How much frustration a ferromagnet on a modulated face-centred cubic lattice survives, J = (−1, J₂, −0.5)

Spins 1/2 sit on an infinite face-centred cubic lattice with a periodic pattern of couplings. Its 3D cell has four sites (A1 to A4), and A2(0,1,0) is A2 shifted by (0,1,0) cells. Each cell's 24 bonds form three symmetry classes:
class 1, J₁ = −1: A1–A2(0,1,0), A1–A3(0,1,0), A1–A4, A2–A3, A2–A4(0,−1,0), A3–A4(0,−1,0) (making tetrahedra)
class 2, J₂ > 0: A1–A2(0,0,−1), A1–A3(1,0,0), A1–A4(1,0,−1), A2–A3(1,0,1), A2–A4(1,0,0), A3–A4(0,0,−1) (making tetrahedra)
class 3, J₃ = −0.5: A1–A2, A1–A2(0,1,−1), A1–A3, A1–A3(1,1,0), A1–A4(1,0,0), A1–A4(0,0,−1), A2–A3(1,0,0), A2–A3(0,0,1), A2–A4, A2–A4(1,−1,0), A3–A4, A3–A4(0,−1,−1) (making a connected net)
H = Σ J Sᵢ·Sⱼ counts each bond once, with ħ = 1. Bound J₂*, the largest J₂ at which the fully polarized state is a ground state.

Bounds are rounded outwards (lower ones down, upper ones up), and a tiny safety margin can shift even round values. Gaps and percentages come from the printed bounds.

Let p₁, p₂, p₃ average the singlet projector Π = 1/4 − S·S by class. A cell's energy exceeds the polarized state's by 6p₁ − 6J₂p₂ + 6p₃. Three spins obey aΠ₁₂ + bΠ₂₃ ≥ Π₁₃/(1/a + 1/b) for a, b > 0, like conductances in series. The path A1–A4(0,0,−1)–A2(0,0,−1) spans a class-2 bond. Sharing each ferromagnetic coupling among that path's symmetry copies gives 1/2 to each of its two class-3 bonds. So J₂* ≥ 1/(2 × 2) = 1/4.

To test magnons of long wavelength, tilt the spins by small angles proportional to u = 0, 0, 0, 0 on A1, A2, A3, A4, growing by 1, 0 and 0 per cell along the axes. A bond's Π is then proportional to (Δu)², and by class Σ(Δu)² is 0, 4 × 1² = 4 and 4 × 1² = 4. So J₂* ≤ (0.5 × 4)/4 = 1/2 = 0.5.

Each of these optimized states lies below the polarized one for J₂ over its entry, by interval arithmetic.
state | J₂* ≤
eight unentangled spins, repeated by (1,0,0) (0,1,0) (0,0,2), with p₂ = 0.33 | 0.501
one 16-site cluster, repeated by (1,0,1) (1,0,−1) (0,2,0), with p₂ = 0.37 | 0.471
one 16-site cluster joined by four 4-site gates, repeated by (1,0,1) (1,0,−1) (0,2,0), with p₂ = 0.36 | 0.464
A search for compact bound states of two, three or four magnons found none that beats one magnon.

Spread the coefficients of 6p₁ − 6J₂p₂ + 6p₃ over a cluster to make an operator W, perhaps with added terms whose weights cancel over equivalent places. If W ≥ 0, then summing its symmetry copies shows that no state lies below the polarized one, so J₂* ≥ J₂. Here are six of 50 clusters tried with tuned weights, each the best trade-off of bound and simplicity in its size range, except III, picked as a weaker contrast:
I, A1 with five of its twelve neighbours: A1, A2(0,0,−1), A3, A4(0,0,−1), A4, A3(0,1,0)
II, a triangle with five of its 22 neighbours: A1, A2, A4(1,0,0), A1(0,0,1), A4, A2(0,1,0), A3(0,0,1), A3(1,1,1)
III, a tetrahedron with four of its 24 neighbours: A1, A2, A3(1,0,0), A4(1,0,0), A3(0,1,0), A4(0,−1,0), A1(1,−1,0), A2(1,1,0)
IV, a class-2 tetrahedron with seven of its 24 neighbours: A1, A2(0,0,−1), A3(1,0,0), A4(1,0,−1), A1(1,0,0), A4(1,0,0), A3(1,1,0), A2, A2(0,1,−1), A3, A4(0,0,−1)
V, A1 with its twelve neighbours: A1, A2(0,0,−1), A3(1,0,0), A4(1,0,−1), A4, A2(0,1,0), A3(0,1,0), A2, A3, A4(1,0,0), A4(0,0,−1), A2(0,1,−1), A3(1,1,0)
VI, A1 with its twelve neighbours and one further site: A1, A2(0,0,−1), A3, A4(0,0,−1), A4, A3(0,1,0), A2, A2(0,1,−1), A2(0,1,0), A3(1,0,0), A4(1,0,−1), A4(1,0,0), A3(1,1,0), A1(1,0,0)
The table has the best J₂ at which a search by Newton's method certified each, to 0.001, with the number of free weights in brackets.
cluster | sites | equal weights | tuned weights | added pair terms | added four-site terms | gap relative to 0.464 | seconds
I | 6 | 0.278 | 0.319 (4) | none free | 0.319 (5) | 31% | 0.2
II | 8 | 0.330 | 0.344 (7) | 0.345 (9) | 0.357 (52) | 23% | 0.7
III | 8 | 0.309 | none free | none free | none free | 33% | 0.2
IV | 11 | 0.243 | 0.372 (13) | 0.374 (23) | not run | 19% | 4
V | 13 | 0.198 | 0.381 (6) | 0.387 (8) | not run | 17% | 5
VI | 14 | 0.182 | 0.384 (20) | 0.390 (40) | not run | 16% | 24

At J₂ = 0.38, number the sites of V from 1 to 13 and share out these weights evenly:
Π, class 1, total 6: 2.7 over 1–5, 1–6, 1–7; −0.8 over 5–6, 5–7, 6–7; 4.1 over 8–9, 10–13, 11–12
Π, class 2, total −2.28: −1.1 over 1–2, 1–3, 1–4; −0.08 over 2–3, 2–4, 3–4; −1.1 over 8–10, 9–11, 12–13
Π, class 3, total 6: 3.4 over 1–8, 1–9, 1–10, 1–11, 1–12, 1–13; 2.6 over 2–9, 2–11, 3–8, 3–10, 4–12, 4–13; 0 over 5–8, 5–9, 6–10, 6–13, 7–11, 7–12
Interval Cholesky factorization proves W ≥ 0.0027 outside the polarized multiplet, where it vanishes, so J₂* ≥ 0.38. The table's 0.381 comes from a separate certificate at that J₂, with the weights tuned to seven decimals.

The best lower bound is the table's entry for VI with added pair terms, whose certificate isn't printed. So 0.390 ≤ J₂* ≤ 0.464. Cluster VI closes 65% of the distance from 0.25 to 0.464. The softest single magnon found would put the threshold at 0.500, which the state of one 16-site cluster joined by four 4-site gates proves too high by at least 0.036.